Four quantum particles joined as a network of 6 bonds: bounds from springs

Four distinguishable particles of mass 1, except that number 4 has mass 4, move in the two-dimensional continuum at zero total momentum. They are bonded along 12, 13, 14, 23, 24, 34, and H = Σpᵢ²/2mᵢ + Σ_bonds v(r), with ħ = 1. Bound the ground-state energy E for v = −1/r and v = r⁴.

Bounds are rounded outwards (lower ones down, upper ones up), and the constants in their formulas in the safe direction; error margins can move even an exact value by one in its last digit. Percentages come from the printed numbers.

If the kinetic energy is at least Σap², with each p conjugate to its bond, then E is at least the sum of the lowest levels e(a) of ap² + v. The naive split divides each particle's 1/2m equally among its bonds. Any springs kr²/2 on the bonds give a split that wastes nothing: if their ground state has ⟨r²⟩ = D on a bond, then a = kD²/2 and p = Σₗ⟨rₗ·r⟩pₗ/⟨r²⟩ (optimized Hall–Post). In the tables D, a and e are rounded down in turn, and sums count each bond of a row. For k = 1 the normal modes' z = ω² solve (4z − 7)(z − 4)² = 0, and are 1.75, 4, 4, so Σω = ΣD ≈ 5.323.
bonds | naive a | D | a
12, 13, 23 | 1/6 + 1/6 = 1/3 | 0.99999 | 0.49999
14, 24, 34 | 1/6 + 1/24 = 5/24 | 0.77429 | 0.29976

For v = −1/r, scaling gives e(a) = −1/a. The best springs obey k ∝ 1/D^(3/2), solved by iteration (0.03 s) and rounded.
bond | naive e | e at k = 1 | tuned k | D | a | e
12 (×3) | −3.000 | −2.001 | 0.58 | 1.2082 | 0.4233 | −2.363
14 (×3) | −4.800 | −3.337 | 1 | 0.8437 | 0.3559 | −2.810
Summing over bonds gives E ≥ −23.400 (naive), −16.014 (k = 1) and −15.519 (tuned k). Parabolas α + 2.8 kr²/2 that touch v lie above it, so envelope theory gives Σα + Σω ≤ −11.631 + 4.634 × √2.8, and E ≤ −3.876. A Gaussian with variances sD has ⟨H⟩ ≤ 1.1584/s − 7.5140/√s, so E ≤ −12.184 at s = 0.0951. Write it as exp(−ρ²/4s). Any function of this hyperradius ρ sees at most −0.77227∇² − 15.987/ρ in 6 dimensions, the operator that reproduces those terms, so E ≤ −13.238. A sum of 50 Gaussians reaches −14.033 (4.3 s).
Thus −15.519 ≤ E ≤ −14.033. Relative to the best upper bound, the three splits fall short by 67%, 14% and 11%, and the envelope misses by 72%. Tuning the springs closes 25% of the gap left at k = 1.

For v = r⁴, scaling gives e(a) ≥ 2.34482 a^(2/3). The best springs obey k ∝ D, solved by iteration (0.03 s) and rounded.
bond | naive e | e at k = 1 | tuned k | D | a | e
12 (×3) | 1.1272 | 1.4771 | 1 | 1.02463 | 0.52493 | 1.5258
14 (×3) | 0.8240 | 1.0502 | 0.81 | 0.83149 | 0.28000 | 1.0035
Summing over bonds gives E ≥ 5.8536 (naive), 7.5819 (k = 1) and 7.5879 (tuned k). Parabolas α + 2.56 kr²/2 that touch v lie below it, so envelope theory gives Σα + Σω ≥ −2.0351 + 5.0944 × √2.56, and E ≥ 6.1159. A Gaussian with variances sD has ⟨H⟩ ≤ 1.2737/s + 41.791 s², so E ≤ 7.7063 at s = 0.248. Functions of its hyperradius see at most −0.84914∇² + 0.87065 ρ⁴ in 6 dimensions, so E ≤ 7.6447. A sum of 50 Gaussians reaches 7.6286 (1.4 s).
Thus 7.5879 ≤ E ≤ 7.6286. Relative to the best upper bound, the three splits fall short by 23%, 0.61% and 0.53%, and the envelope misses by 20%. Tuning the springs closes 13% of the gap left at k = 1.